Four spins coupled to two boson modes

X and Z are Pauli matrices, a string is a product of them, and a₁ and a₂ annihilate bosons. Enclose the lowest eigenvalue E₀ of
  (a) H = −Z₂Z₃ − 2Z₂Z₄ − 3X₁ − 4X₂ − 3X₃ − 4X₄ + a₁†a₁ + (a₁ + a₁†)(2Z₁ + Z₂) + a₂†a₂ + (a₂ + a₂†)(Z₁ + 2Z₂ − Z₃ + Z₄)
  (b) H = −Z₂Z₃ − 2Z₂Z₄ − 3X₁ − 2X₂ − X₃ − 4X₄ + 2a₁†a₁ + (a₁ + a₁†)(2Z₁ + Z₂) + a₂†a₂ + (a₂ + a₂†)(2Z₁ + 2Z₂ + 2Z₃ + Z₄)
  (c) H = Z₂Z₃ + Z₂Z₄ − 4X₁ − 2X₂ − 4X₃ − 2X₄ + a₁†a₁ + (a₁ + a₁†)(Z₁ + Z₂) + a₂†a₂ + (a₂ + a₂†)(Z₁ + 2Z₂ − Z₃ + Z₄)

Bounds are rounded outwards (lower ones down, upper ones up). Percentages come from the rounded numbers as printed.

(a) A mode of frequency ω that couples to a spin operator Q has ωa†a + (a + a†)Q = ω(a + Q/ω)†(a + Q/ω) − Q²/ω. The first term is nonnegative, and is dropped. Here Q²/ω is
  (2Z₁ + Z₂)²/1 = 5 + 4Z₁Z₂, for a₁
  (Z₁ + 2Z₂ − Z₃ + Z₄)²/1 = 7 + 4Z₁Z₂ − 2Z₁Z₃ + 2Z₁Z₄ − 4Z₂Z₃ + 4Z₂Z₄ − 2Z₃Z₄, for a₂
so H ≥ −12 + K, with K = 3Z₂Z₃ − 6Z₂Z₄ − 3X₁ − 4X₂ − 3X₃ − 4X₄ − 8Z₁Z₂ + 2Z₁Z₃ − 2Z₁Z₄ + 2Z₃Z₄. On any set of mutually anticommuting strings P, Σ⟨P⟩² ≤ 1, because the operator Σ⟨P⟩P has the mean Σ⟨P⟩² and squares to that same number. These inequalities can be added with weights. The weighted sets
  5 × {X₁, Z₁Z₂}
  3 × {X₂, Z₁Z₂}
  2 × {X₃, Z₁Z₃}
  2 × {Z₂Z₃, X₂}
  1 × {Z₂Z₃, X₃}
  2 × {X₄, Z₁Z₄}
  1 × {Z₂Z₄, X₂}
  5 × {Z₂Z₄, X₄}
  2 × {X₃, Z₃Z₄}
add up to 3⟨Z₂Z₃⟩² + 6⟨Z₂Z₄⟩² + 5⟨X₁⟩² + 6⟨X₂⟩² + 5⟨X₃⟩² + 7⟨X₄⟩² + 8⟨Z₁Z₂⟩² + 2⟨Z₁Z₃⟩² + 2⟨Z₁Z₄⟩² + 2⟨Z₃Z₄⟩² ≤ 23. By Cauchy–Schwarz, with each squared coupling divided by its coefficient in that sum,
  ⟨K⟩² ≤ 23·(9/3 + 36/6 + 9/5 + 16/6 + 9/5 + 16/7 + 64/8 + 4/2 + 4/2 + 4/2) = 76199/105,
so E₀ ≥ −38.9390.

For an upper bound, give the spins (⟨Z⟩, ⟨X⟩) = (−1, 0), (−0.96, 0.28), (0.96, 0.28), (−0.96, 0.28), so that ⟨Q⟩ is −2.96 for a₁ and −4.84 for a₂. A coherent state with a = −⟨Q⟩/ω adds −⟨Q⟩²/ω, and ⟨H⟩ = −(−0.96)·0.96 − 2·(−0.96)·(−0.96) − 4·0.28 − 3·0.28 − 4·0.28 − 8.7616 − 23.4256 = −36.1888.

Hence −38.9390 ≤ E₀ ≤ −36.1888, a gap of 7.6% of the trial energy's depth below the mean over all spin states with no bosons (at 0).

(b) Here Q²/ω is
  (2Z₁ + Z₂)²/2 = 5/2 + 2Z₁Z₂, for a₁
  (2Z₁ + 2Z₂ + 2Z₃ + Z₄)²/1 = 13 + 8Z₁Z₂ + 8Z₁Z₃ + 4Z₁Z₄ + 8Z₂Z₃ + 4Z₂Z₄ + 4Z₃Z₄, for a₂
so H ≥ −31/2 + K, with K = −9Z₂Z₃ − 6Z₂Z₄ − 3X₁ − 2X₂ − X₃ − 4X₄ − 10Z₁Z₂ − 8Z₁Z₃ − 4Z₁Z₄ − 4Z₃Z₄. The weighted sets
  5 × {X₁, Z₁Z₂}
  2 × {X₁, Z₁Z₃}
  2 × {X₃, Z₁Z₃}
  4 × {Z₂Z₃, X₂}
  2 × {X₄, Z₁Z₄}
  3 × {Z₂Z₄, X₄}
  2 × {X₄, Z₃Z₄}
add up to 4⟨Z₂Z₃⟩² + 3⟨Z₂Z₄⟩² + 7⟨X₁⟩² + 4⟨X₂⟩² + 2⟨X₃⟩² + 7⟨X₄⟩² + 5⟨Z₁Z₂⟩² + 4⟨Z₁Z₃⟩² + 2⟨Z₁Z₄⟩² + 2⟨Z₃Z₄⟩² ≤ 20. By Cauchy–Schwarz,
  ⟨K⟩² ≤ 20·(81/4 + 36/3 + 9/7 + 4/4 + 1/2 + 16/7 + 100/5 + 64/4 + 16/2 + 16/2) = 12505/7,
so E₀ ≥ −57.7662.

For an upper bound, give the spins (⟨Z⟩, ⟨X⟩) = (−1, 0), (−1, 0), (−1, 0), (−0.96, 0.28), so that ⟨Q⟩ is −3 for a₁ and −6.96 for a₂. Then ⟨H⟩ = −(−1)·(−1) − 2·(−1)·(−0.96) − 4·0.28 − 0.5·9 − 48.4416 = −56.9816.

Hence −57.7662 ≤ E₀ ≤ −56.9816, a gap of 1.4% of the trial energy's depth below the mean over all spin states with no bosons (at 0).

(c) Here Q²/ω is
  (Z₁ + Z₂)²/1 = 2 + 2Z₁Z₂, for a₁
  (Z₁ + 2Z₂ − Z₃ + Z₄)²/1 = 7 + 4Z₁Z₂ − 2Z₁Z₃ + 2Z₁Z₄ − 4Z₂Z₃ + 4Z₂Z₄ − 2Z₃Z₄, for a₂
so H ≥ −9 + K, with K = 5Z₂Z₃ − 3Z₂Z₄ − 4X₁ − 2X₂ − 4X₃ − 2X₄ − 6Z₁Z₂ + 2Z₁Z₃ − 2Z₁Z₄ + 2Z₃Z₄. The weighted sets
  6 × {X₁, Z₁Z₂}
  1 × {X₁, Z₁Z₃}
  1 × {X₃, Z₁Z₃}
  2 × {Z₂Z₃, X₂}
  3 × {Z₂Z₃, X₃}
  2 × {X₄, Z₁Z₄}
  2 × {Z₂Z₄, X₂}
  1 × {Z₂Z₄, X₄}
  2 × {X₃, Z₃Z₄}
add up to 5⟨Z₂Z₃⟩² + 3⟨Z₂Z₄⟩² + 7⟨X₁⟩² + 4⟨X₂⟩² + 6⟨X₃⟩² + 3⟨X₄⟩² + 6⟨Z₁Z₂⟩² + 2⟨Z₁Z₃⟩² + 2⟨Z₁Z₄⟩² + 2⟨Z₃Z₄⟩² ≤ 20. By Cauchy–Schwarz,
  ⟨K⟩² ≤ 20·(25/5 + 9/3 + 16/7 + 4/4 + 16/6 + 4/3 + 36/6 + 4/2 + 4/2 + 4/2) = 3820/7,
so E₀ ≥ −32.3606.

For an upper bound, give the spins (⟨Z⟩, ⟨X⟩) = (−0.96, 0.28), (−1, 0), (0.96, 0.28), (−0.96, 0.28), so that ⟨Q⟩ is −1.96 for a₁ and −4.88 for a₂. Then ⟨H⟩ = (−1)·0.96 + (−1)·(−0.96) − 4·0.28 − 4·0.28 − 2·0.28 − 3.8416 − 23.8144 = −30.456.

Hence −32.3606 ≤ E₀ ≤ −30.456, a gap of 6.3% of the trial energy's depth below the mean over all spin states with no bosons (at 0).